Excited levels of a Jaffe halo, bounded by tangent power laws

In the continuum in three dimensions, H = −½∇² + V(r) (ħ = 1, unit mass), with V(r) = −10 ln(1 + 1/r). A level (n,ℓ) has n radial nodes and angular momentum ℓ. Bound (0,5), (1,4), (3,1), (0,6), (4,0), (0,8), (3,4), (8,1) and (0,20), with errors relative to each level's binding energy.

Bounds are rounded outwards (lower ones down, upper ones up). Errors and gaps come from the printed numbers.

Here V′ = 10/(r(1 + r)) is positive, and V″ = −10(1 + 2r)/(r²(1 + r)²). If V is a convex function of h(r), each tangent c + a h lies below V and bounds every level from below, by min–max. Concavity gives upper bounds. Any contact radius t is valid. The tables round the best t, and give the tangent's a and c, the level in the potential a h, and the bound that results. Errors are measured from the middle of the node count's intervals, in the last table.

For h = −1/r, rV″ + 2V′ = 10/(r(1 + r)²) is positive, so V is convex in h. Then a = 10t/(1 + t) and c = 10/(1 + t) − 10 ln(1/t + 1). The Coulomb levels give E ≥ c − 0.5a²/N², with N = n + ℓ + 1. This is best where t³V′ = 10t²/(1 + t) equals N².
level | N | t | a | c | level of a h | lower | error
(0,5) | 6 | 4.4 | 8.148 | −0.1961 | −0.9221 | −1.119 | 1.3%
(1,4) | 6 | 4.4 | 8.148 | −0.1961 | −0.9221 | −1.119 | 4.4%
(3,1) | 5 | 3.3 | 7.674 | −0.321 | −1.178 | −1.50 | 20%
(0,6) | 7 | 5.8 | 8.52941 | −0.12006 | −0.74236 | −0.8625 | 0.93%
(4,0) | 5 | 3.3 | 7.674 | −0.321 | −1.178 | −1.50 | 31%
(0,8) | 9 | 9 | 9.0000 | −0.05361 | −0.50000 | −0.5537 | 0.53%
(3,4) | 8 | 7.3 | 8.795 | −0.0790 | −0.6043 | −0.684 | 6.7%
(8,1) | 10 | 10.9 | 9.160 | −0.0374 | −0.4195 | −0.457 | 18%
(0,20) | 21 | 45 | 9.782609 | −0.0023978 | −0.1085028 | −0.110901 | 0.052%

For h = r², rV″ − V′ = −10(2 + 3r)/(r(1 + r)²) is negative, so V is concave in h. Then a = 5/(t²(1 + t)) and c = −10 ln(1/t + 1) − 5/(1 + t). The oscillator gives E ≤ c + M√(0.5a), with M = 4n + 2ℓ + 3. This is best where t³V′ = 10t²/(1 + t) equals 0.25M².
level | M | t | a | c | level of a h | upper | error
(0,5) | 13 | 5.1 | 0.03151 | −2.610 | 1.632 | −0.97 | 12%
(1,4) | 15 | 6.5 | 0.01578 | −2.098 | 1.332 | −0.76 | 29%
(3,1) | 17 | 8.1 | 0.008374 | −1.714 | 1.100 | −0.61 | 51%
(0,6) | 15 | 6.5 | 0.015779 | −2.0977 | 1.3323 | −0.765 | 10%
(4,0) | 19 | 9.9 | 0.004680 | −1.421 | 0.919 | −0.50 | 56%
(0,8) | 19 | 9.9 | 0.004680 | −1.4210 | 0.9191 | −0.501 | 9.0%
(3,4) | 23 | 14.2 | 0.0016314 | −1.0095 | 0.6569 | −0.352 | 45%
(8,1) | 37 | 35 | 0.0001134 | −0.4206 | 0.2786 | −0.142 | 63%
(0,20) | 43 | 47 | 0.00004715558 | −0.31470 | 0.20879 | −0.1059 | 4.5%

For h = ln r, rV″ + V′ = −10/(1 + r)² is negative, so V is concave in h. Then a = 10/(1 + t) and c = −10 ln(t)/(1 + t) − 10 ln(1/t + 1). By scaling, E ≤ c + a[ε − ½ ln(2a)], where ε is a node-count bound for −∇² + ln r.
level | ε | t | a | c | level of a h | upper | error
(0,5) | 2.6727 | 4.7 | 1.75439 | −4.6441 | 3.5878 | −1.056 | 4.4%
(1,4) | 2.7416 | 5.3 | 1.5873 | −4.376 | 3.435 | −0.94 | 12%
(3,1) | 2.7456 | 5.3 | 1.587 | −4.376 | 3.441 | −0.93 | 26%
(0,6) | 2.822 | 6.1 | 1.40845 | −4.0649 | 3.2453 | −0.819 | 4.2%
(4,0) | 2.83 | 6.1 | 1.4085 | −4.065 | 3.257 | −0.80 | 30%
(0,8) | 3.0668 | 9.4 | 0.96154 | −3.1655 | 2.6345 | −0.531 | 3.6%
(3,4) | 3.1069 | 10.1 | 0.90090 | −3.0275 | 2.5338 | −0.493 | 23%
(8,1) | 3.5024 | 21 | 0.45455 | −1.8491 | 1.6137 | −0.235 | 40%
(0,20) | 3.901 | 46 | 0.212766 | −1.02967 | 0.92090 | −0.1087 | 1.9%

A validated node count gives the true levels. They are shown with the gap between the best bounds above, the uncertified mean radius, and the local power 1 + rV″/V′ there:
level | E between | envelope gap | ⟨r⟩ | power
(0,5) | −1.1042 and −1.1041 | 5.7% | 4.80 | −0.83
(1,4) | −1.0718 and −1.0717 | 17% | 5.51 | −0.85
(3,1) | −1.250 and −1.249 | 46% | 5.45 | −0.84
(0,6) | −0.85457 and −0.85456 | 5.1% | 6.18 | −0.86
(4,0) | −1.144 and −1.143 | 61% | 6.12 | −0.86
(0,8) | −0.55080 and −0.55079 | 4.1% | 9.52 | −0.90
(3,4) | −0.6408 and −0.6407 | 30% | 10.2 | −0.91
(8,1) | −0.3886 and −0.3885 | 57% | 18.7 | −0.95
(0,20) | −0.1108436 and −0.1108434 | 2.0% | 46.2 | −0.98

Of the eight steps between these levels in order of energy, the envelopes prove (1,4) < (0,6), (0,6) < (3,4), (0,8) < (8,1) and (8,1) < (0,20). Convexity in −1/r itself (Baumgartner–Grosse–Martin) puts (1,4) above (0,5) and (4,0) above (3,1), in fact by 0.032 and 0.11. Concavity in r² puts (1,4) below (0,6), in fact by 0.22.